Consistent marginals for a spin-½ chain with XXX, YZY, XZ and ZX terms

Each site n ∈ ℤ has a spin ½, with Pauli matrices Xₙ, Yₙ, Zₙ, and

H = Σₙ [−XₙXₙ₊₁Xₙ₊₂ + YₙZₙ₊₁Yₙ₊₂ − 1.5 (XₙZₙ₊₁ + ZₙXₙ₊₁)].

Bound the ground-state energy per site, e, by requiring a cluster's density matrix to look translation invariant.

Gaps and percentages come from the printed, rounded numbers, unless stated otherwise.

On sites 1, 2, 3, sharing each term equally among its copies gives

K = −X₁X₂X₃ + Y₁Z₂Y₃ − (3/4) (X₁Z₂ + X₂Z₃ + Z₁X₂ + Z₂X₃),

whose translates add up to H. The lowest of the 8 levels of K is −2.9948. The lowest is a root of 4λ⁴ − 40λ² + 37. So e ≥ −2.995 (bounds are verified and rounded outwards). Averaged over translations, the true state has the same reduced density matrix (marginal) on sites 1, 2 and on 2, 3, and minimizing ⟨K⟩ under that condition raises the bound to −2.810. To see what matters, each row below requires one more operator to have the same mean on all its copies in the cluster. Each was picked for its gain and simplicity, from up to 13 tried at that step.

operator | copies' means in the previous optimal density matrix | e ≥ | part of the full gain so far | lost if only this row is dropped (from unrounded values)
XₙZₙ₊₁ | 0.40, 0.85 | −2.905 | 49% | 5%
Xₙ | 0.50, 0.16, 0.70 | −2.829 | 90% | 0.1%
ZₙXₙ₊₁ | 0.70, 0.56 | −2.820 | 95% | 5%
Zₙ | 0.25, 0.37, 0.25 | −2.810 | 100% | 5%

The multipliers of these conditions add terms that cancel between translates. Rounded, they give the certificate

K′ = −X₁X₂X₃ + Y₁Z₂Y₃ − 1.04 X₁Z₂ − 0.46 X₂Z₃ − 0.46 Z₁X₂ − 1.04 Z₂X₃ − 0.02 X₁ + 0.04 X₂ − 0.02 X₃ − 0.08 Z₁ + 0.16 Z₂ − 0.08 Z₃.

The lowest of the 8 levels of K′ is −2.8103. So e ≥ −2.811. The last row's −2.810 uses the multipliers before rounding, in a separate certificate.

Matrix-product states of bond dimension χ give e ≤ −2.161 (χ = 2), −2.1989 (χ = 4), −2.2012 (χ = 8) and −2.2013 (χ = 16 to 32). The best product state found has −1.9607, so the correlation energy is about 0.2406. The table's three lower bounds impose no condition, equal means for the terms of H, and equal marginals. The gap from the third to −2.2013 is given relative to the correlation energy.

cluster | states | no condition | terms of H | marginals | gap | time
1, 2, 3 | 8 | −2.995 | −2.860 | −2.810 | 253% | 0.02 s
1…4 | 16 | −2.454 | −2.372 | −2.295 | 39% | 0.02 s
1…5 | 32 | −2.411 | −2.318 | −2.224 | 9.4% | 0.05 s
1…6 | 64 | −2.355 | −2.266 | −2.2089 | 3.2% | 0.2 s
1…7 | 128 | −2.322 | −2.244 | −2.2033 | 0.83% | 3 s

Hence −2.2033 ≤ e ≤ −2.2013. The lower bound comes from the marginals on sites 1…7, by a separate certificate that is not printed. On sites 1…7, operators outside H close 95% of the gap left at −2.244.

uncertified mean | optimum on 3 spins | on 7 | trial state
XₙXₙ₊₁Xₙ₊₂ | 0.349 | 0.332 | 0.336
YₙZₙ₊₁Yₙ₊₂ | −0.550 | −0.212 | −0.209
XₙZₙ₊₁ | 0.637 | 0.553 | 0.552
ZₙXₙ₊₁ | 0.637 | 0.553 | 0.552
Xₙ | 0.336 | 0.702 | 0.708
Zₙ | 0.286 | 0.459 | 0.463

The optimum has entropy under 0.01 bits on sites 1, 2, 3 but 0.85 on 1, 2, a drop that no translation-invariant state can have. On 1…7 the drop is 0.16 bits.

With coefficient g on O = ZₙXₙ₊₁, equal marginals within sites 1…6 and freshly optimized trial states with χ ≤ 16 give:

g | e ≥ | e ≤ | product state | gap | ⟨O⟩ at the optimum | in the trial state
−0.375 | −1.661 | −1.637 | −1.466 | 14% | 0.188 | 0.425
−0.75 | −1.8177 | −1.8090 | −1.6238 | 4.7% | 0.476 | 0.486
−1.5 | −2.2089 | −2.2013 | −1.9607 | 3.2% | 0.559 | 0.552
−2.25 | −2.646 | −2.629 | −2.313 | 5.4% | 0.602 | 0.585
−3 | −3.108 | −3.075 | −2.673 | 8.2% | 0.628 | 0.603